Moment hierarchy for the mixed-field Ising antiferromagnet on the pendant-spin ruby lattice, J = (1, 1, 1), g = 1.5, h = 0.3

Spins 1/2 with Pauli matrices X, Y, Z sit on the infinite ruby lattice with one extra site hanging from every site. Its 2D cell has twelve sites (A1 to A6, B1 to B6), and A4(0,1) is A4 shifted by (0,1) cells. Each cell's 18 bonds form three symmetry classes:
class 1, J₁ = 1: A1–A3, A1–A6, A2–A4, A2–A5, A3–A6, A4–A5 (making triangles)
class 2, J₂ = 1: A1–A2, A1–A4(0,1), A2–A3(−1,0), A3–A5(0,1), A4–A6(−1,0), A5–A6 (making hexagons)
class 3, J₃ = 1: A1–B1, A2–B2, A3–B6, A4–B3, A5–B4, A6–B5 (to the pendant sites, making dimers)
H = Σ J ZᵢZⱼ − h Σ Xᵢ − g Σ Zᵢ counts each bond once, with g = 1.5 and h = 0.3. Bound the ground-state energy per site, e.

Bounds and proved ranges are rounded outwards (lower ends down, upper ends up). Gaps and percentages come from the printed numbers.

Let z₁, z₂, z₃ be the means of ⟨ZZ⟩ over each class, x(A), x(B) those of ⟨X⟩ over each letter's sites and m(A), m(B) those of ⟨Z⟩ over each letter's sites. Then e = 0.5 z₁ + 0.5 z₂ + 0.5 z₃ − 0.15 x(A) − 0.15 x(B) − 0.75 m(A) − 0.75 m(B). A site's X term anticommutes with its half of its bonds plus its Z term, of norm 4 at an A site and 2 at a B site. Their squares add, so e ≥ −(1/2)√(0.3² + 4²) − (1/2)√(0.3² + 2²) ≥ −3.0169.

Any state bounds e from above. These repeat a unit along the given cell vectors, perhaps with commuting or disjoint gates on top, so that interval arithmetic can evaluate them on the infinite lattice.
optimized unit | repeated by | e ≤
24 unentangled spins | (1,0) (1,−2) | −1.4516
24 spins with 36 commuting gates exp(−iθSᶻSᶻ), one a bond, in local axes | (1,0) (1,−2) | −1.4517
two 12-site clusters | (1,0) (1,−2) | −1.4517
two 12-site clusters joined by four 4-site gates | (1,0) (1,−2) | −1.4517

The matrix ⟨P†Q⟩ over any list of operators is positive semidefinite in every state. A ground state averaged over symmetries keeps its energy, so entries can be equated under translations and 12 point operations, and many vanish or coincide by spin symmetries and time reversal. Optimizing over the remaining entries, or moments, is a semidefinite program, whose dual certificate is verified in interval arithmetic. Lists are centred on A1 and B1, with 1 included, and reach is the sum of an operator's sites' distances from the centre, in bonds. For example, with A1, A3, A2, B1 as sites 0 to 3, the matrix's real part includes
P \ Q | Z₀ | Z₁ | Z₂ | Z₃ | iY₀
Z₀ | 1 | z₁ | z₂ | z₃ | x(A)
Z₁ | z₁ | 1 | ⟨Z₁Z₂⟩ | ⟨Z₁Z₃⟩ | 0
Z₂ | z₂ | ⟨Z₁Z₂⟩ | 1 | ⟨Z₂Z₃⟩ | 0
Z₃ | z₃ | ⟨Z₁Z₃⟩ | ⟨Z₂Z₃⟩ | 1 | 0
iY₀ | x(A) | 0 | 0 | 0 | 1

rung | operators added (how many at each centre) | moments | e ≥ | relative gap to −1.4517 | seconds
1 | X, Y, Z to reach 1 (18+6); H's own bond strings to reach 1 (5+1) | 56 | −1.5365 | 5.8% | <0.1
2 | X, Y, Z to reach 2 (54+18); H's own bond strings to reach 6 (51+23) | 539 | −1.4577 | 0.41% | 0.4
3 | other Pauli strings on bonds to reach 2 (48+8) | 1269 | −1.4527 | 0.069% | 1
4 | X, Y, Z to reach 3 (114+54); other Pauli strings on bonds to reach 4 (184+48) | 4290 | −1.4523 | 0.041% | 22

Starting from rung 3's −1.4527, each group of operators is either dropped or extended by one shell, and the extensions' gains were used to choose rung 4:
operators | e ≥ if dropped | next reach (how many) | moments | e ≥ if extended
X, Y, Z | −1.4542 | 3 (114+54) | 2014 | −1.4526
H's own bond strings | −1.5331 | 7 (87+47) | 1721 | −1.4526
other Pauli strings on bonds | −1.4577 | 3 (160+40) | 3079 | −1.4523

Rung 4 raises the −3.0169 found by hand to −1.4523, with a separate certificate that isn't printed. So −1.4523 ≤ e ≤ −1.4517. Diagonalizing 12 sites with periods (1,0) (0,1) gives an uncertified −1.2259, which the upper bound rules out for the infinite lattice. Minimizing and maximizing a mean under rung 3 and e ≤ −1.4517 bounds it too.
symmetry-averaged mean | rung 4, uncertified | best trial state | proved range
z₁ | −0.332 | −0.331 | −0.334 to −0.328
z₂ | −0.977 | −0.980 | −0.989 to −0.958
z₃ | −0.062 | −0.062 | not run
x(A) | 0.141 | 0.131 | not run
x(B) | 0.316 | 0.316 | not run
m(A) | 0.005 | 0.005 | not run
m(B) | 0.926 | 0.926 | 0.894 to 0.952
ZZ on A1–B5 (2 steps) | 0.027 | not run | −0.003 to 0.060
ZZ on A1–A5 (2 steps) | 0.332 | not run | 0.324 to 0.341
ZZ on A1–B4 (3 steps) | −0.017 | not run | −0.050 to 0.015
ZZ on A1–B3 (3 steps) | −0.017 | not run | not run
ZZ on A1–B4(1,0) (4 steps) | 0.017 | not run | not run

At other values of h, rung 3 and a state with commuting gates, its repeating unit and angles chosen afresh for each row, give these bounds, beside some of the rung's uncertified means:
h | e ≥ | e ≤ | relative gap | x(A) | x(B) | ZZ on A1–B5
0.1 | −1.4208 | −1.4207 | 0.0070% | 0.05 | 0.12 | 0.004
0.5 | −1.5120 | −1.5078 | 0.28% | 0.26 | 0.45 | 0.06
0.7 | −1.5944 | −1.5835 | 0.69% | 0.38 | 0.55 | 0.09
1.1 | −1.8121 | −1.7811 | 1.7% | 0.56 | 0.67 | 0.12